Ground-state bootstrap of coupled anharmonic modes

On the whole of ℝ⁴, with ħ = 1, H = ½(p_x² + p_y² + p_z² + p_w²) + V and
  V = 0.5x² + 0.1x⁴ − 2y² + y⁴ + 0.5z² + 0.1z⁴ + 0.25w⁴ − xw² + 2z²w² + 0.1x²y + y²z.
Bound the ground energy E₀ on both sides.

Bounds, including derived ones, are rounded outwards (lower ones down, upper ones up). Widths and growth factors come from the printed numbers.

The ground state is invariant under w → −w. The partial derivatives of V are
  V_x = 0.4x³ + 0.2xy − w² + x
  V_y = 4y³ + 0.1x² + 2yz − 4y
  V_z = 0.4z³ + 4zw² + y² + z
  V_w = 4z²w + w³ − 2xw
Stationarity, ⟨[H, O]⟩ = 0, gives
  O = xp_x: ⟨p_x²⟩ = 0.4⟨x⁴⟩ + 0.2⟨x²y⟩ − ⟨xw²⟩ + ⟨x²⟩
  O = yp_y: ⟨p_y²⟩ = 4⟨y⁴⟩ + 0.1⟨x²y⟩ + 2⟨y²z⟩ − 4⟨y²⟩
  O = zp_z: ⟨p_z²⟩ = 0.4⟨z⁴⟩ + 4⟨z²w²⟩ + ⟨y²z⟩ + ⟨z²⟩
  O = wp_w: ⟨p_w²⟩ = 4⟨z²w²⟩ + ⟨w⁴⟩ − 2⟨xw²⟩
  O = p_x: 0.4⟨x³⟩ + 0.2⟨xy⟩ − ⟨w²⟩ + ⟨x⟩ = 0
  O = p_y: 4⟨y³⟩ + 0.1⟨x²⟩ + 2⟨yz⟩ − 4⟨y⟩ = 0
So E₀ = ⟨ε⟩, with ε = 0.3x⁴ + 3y⁴ + 0.3z⁴ + 6z²w² + 0.75w⁴ + 0.25x²y − 2.5xw² + 2.5y²z + x² − 4y² + z².

Every state has ⟨O†O⟩ ≥ 0, and the ground state also has ⟨O†[H, O]⟩ ≥ 0, as O cannot lower its energy. For O = ∂_x + W, with a polynomial W, these are ⟨P⟩ ≥ 0 and ⟨N⟩ ≥ 0, where
  P = xV_x + W² − W_x, N = ½V_xx − 2WV_x + 0.5|∇W|², and likewise in the other variables.

From below:
  O = ∂_x + 0.1 + 0.8x + 0.1y − 0.1z + 0.3x² − 0.4z² − 0.6w²: P₁ = 0.49x⁴ − 0.24x²z² − 0.36x²w² + 0.16z⁴ + 0.48z²w² + 0.36w⁴ + 0.48x³ + 0.26x²y − 0.06x²z − 0.64xz² − 1.96xw² − 0.08yz² − 0.12yw² + 0.08z³ + 0.12zw² + 1.7x² + 0.16xy − 0.16xz + 0.01y² − 0.02yz − 0.07z² − 0.12w² − 0.44x + 0.02y − 0.02z − 0.79
  O = ∂_y − 0.2 − 0.2x + 0.4y + 0.1x² − 0.1y² + 0.1z² + 0.1w²: P₂ = 0.01x⁴ − 0.02x²y² + 0.02x²z² + 0.02x²w² + 4.01y⁴ − 0.02y²z² − 0.02y²w² + 0.01z⁴ + 0.02z²w² + 0.01w⁴ − 0.04x³ + 0.18x²y + 0.04xy² − 0.04xz² − 0.04xw² − 0.08y³ + 2y²z + 0.08yz² + 0.08yw² − 0.16xy − 3.8y² − 0.04z² − 0.04w² + 0.08x + 0.04y − 0.36
  O = ∂_z − 0.4 + z + 0.4xz + 0.6y² − 0.1w²: P₃ = 0.16x²z² + 0.48xy²z − 0.08xzw² + 0.36y⁴ − 0.12y²w² + 0.4z⁴ + 4z²w² + 0.01w⁴ + 0.8xz² + 2.2y²z − 0.2zw² − 0.32xz − 0.48y² + 2z² + 0.08w² − 0.4x − 0.8z − 0.84
  O = ∂_w + 0.4w − 0.3xw − 1.3zw: P₄ = 0.09x²w² + 0.78xzw² + 5.69z²w² + w⁴ − 2.24xw² − 1.04zw² + 0.16w² + 0.3x + 1.3z − 0.4
  ε − 0.5P₁ − 0.5P₂ − 0.5P₃ − 0.5P₄ = 0.05x⁴ + 0.01x²y² + 0.03x²z² + 0.125x²w² − 0.24xy²z − 0.35xzw² + 0.815y⁴ + 0.01y²z² + 0.07y²w² + 0.015z⁴ + 0.905z²w² + 0.06w⁴ − 0.22x³ + 0.03x²y + 0.03x²z − 0.02xy² − 0.06xz² − 0.38xw² + 0.04y³ + 0.4y²z + 0.02yw² − 0.04z³ + 0.56zw² + 0.15x² + 0.24xz − 1.865y² + 0.01yz + 0.055z² − 0.04w² + 0.23x − 0.03y − 0.24z + 1.195
This is −0.27 plus a sum of squares, whose exact Gram blocks have sizes 9 and 3.
Hence E₀ ≥ −0.27.

From above:
  O = ∂_x + 2x: N₅ = −1.6x⁴ − 0.8x²y + 4xw² − 3.4x² + 0.1y + 2.5
  O = ∂_y + 2.2y: N₆ = −17.6y⁴ − 0.44x²y − 8.8y²z + 23.6y² + z + 0.42
  O = ∂_z + 3.6z: N₇ = −2.88z⁴ − 28.8z²w² − 7.2y²z − 6.6z² + 2w² + 6.98
  O = ∂_w + 2.9w: N₈ = −23.2z²w² − 5.8w⁴ + 11.6xw² + 2z² + 1.5w² − x + 4.205
  −ε − 0.227N₅ − 0.173N₆ − 0.131N₇ − 0.141N₈ − 0.085V_x − 0.001V_y + 0.056V_z = 0.0632x⁴ + 0.0448y⁴ + 0.07728z⁴ + 1.044z²w² + 0.0678w⁴ − 0.034x³ + 0.00772x²y − 0.0436xw² − 0.004y³ − 0.0344y²z + 0.0224z³ + 0.224zw² − 0.2283x² − 0.017xy − 0.0268y² − 0.002yz − 0.4174z² − 0.3885w² + 0.056x − 0.0187y − 0.117z − 2.147445
This equals −3.27 + Σ vᵀGv, where the positive pivots of G's Gaussian elimination show that it is a sum of squares:
  v = (w², z², y², x², z, y, x, 1), G = [0.0678, 0.062, 0, 0, 0.02, 0, −0.0218, −0.20025; 0.062, 0.07728, 0, 0, 0.0112, 0, 0, −0.23; 0, 0, 0.0448, 0, −0.0172, −0.002, 0, −0.024; 0, 0, 0, 0.0632, 0, 0.00386, −0.017, −0.14; 0.02, 0.0112, −0.0172, 0, 0.0426, −0.001, 0, −0.0585; 0, 0, −0.002, 0.00386, −0.001, 0.0212, −0.0085, −0.00935; −0.0218, 0, 0, −0.017, 0, −0.0085, 0.0517, 0.028; −0.20025, −0.23, −0.024, −0.14, −0.0585, −0.00935, 0.028, 1.122555], pivots ≈ 0.068, 0.021, 0.045, 0.063, 0.028, 0.021, 0.012, 0.053
  v = (zw, w), G = [0.92, 0.092; 0.092, 0.012], pivots ≈ 0.92, 0.0028
Hence E₀ ≤ 3.27.

Give weight 1 to x, y, z and w and weight 2 to each momentum. Both conditions, for all O up to a total weight, and stationarity, for products of two such O, form a semidefinite program in the moments. Its least and greatest ⟨H⟩ bound E₀, and its duals are checked exactly. The width between the bounds is relative to the zero-point energy, E₀ − min V ≈ 3.41.

constraints | free moments | lower | upper | width | seconds
⟨V⟩ with position moments only | 45 | −1.9456 | none | — | 0.05
weight 2, without ⟨O†[H, O]⟩ ≥ 0 | 39 | 0.13 | none | — | 0.08
weight 2 (19 operators) | 63 | 0.13 | 3.03 | 0.85 | 0.2
weight 3 (55 operators) | 235 | 1.399 | 1.85 | 0.13 | 8

Trial states give E₀ ≤ 1.57 (Hartree product) and E₀ ≤ 1.465 (26 oscillator states a variable).

With constraints left out at weight 3, each bound's distance from the opposite end of the best interval, [1.399, 1.465], grows by the factor in brackets:

restriction | lower | upper
momenta appear in no product | 1.35 (×1.7) | 2.80 (×3.1)
⟨O†O⟩ only without momenta | −1.78 (×49) | 2.48 (×2.4)
⟨O†[H, O]⟩ ≥ 0 only to weight 2, stationarity kept | 0.13 (×20) | 3.03 (×3.6)
no O of weight 3 acts on x | 1.35 (×1.7) | 2.22 (×1.8)
no O of weight 3 acts on z | 1.10 (×5.5) | 2.66 (×2.8)

The same constraints bound other means. The further columns are uncertified.

mean of | certified at weight 3 | a loose optimum at weight 2, without ⟨O†[H, O]⟩ ≥ 0 | Hartree product state
x | [0.23, 0.45] | 0.98 | 0.25
y | [−0.8, 0.7] | −0.019 | −0.087
z | [−0.41, −0.15] | −0.18 | −0.23
x² | [0.46, 0.77] | 1.48 | 0.47
y² | [0.48, 0.99] | 1.14 | 0.65
z² | [0.32, 0.52] | 0.47 | 0.35
w² | [0.38, 0.71] | 1.83 | 0.36
xy | [−0.33, 0.21] | −0.14 | −0.022
z²w² | [0.113, 0.165] | 0.038 | 0.13

The covariance of x and y is in [−0.7, 0.6], which leaves its sign open. O = w + 0.53xw − 0.06yw + 0.21zw − 0.03x²w has zero mean, ⟨O[H, O]⟩ ≤ 0.8858 and ⟨O²⟩ ≥ 0.5209, so E₁ − E₀ ≤ 1.701 (diagonalization gives 0.631). The variance of w is at least 0.38, so the dipole sum rule makes its polarizability at least 4 × 0.38² ≥ 0.577.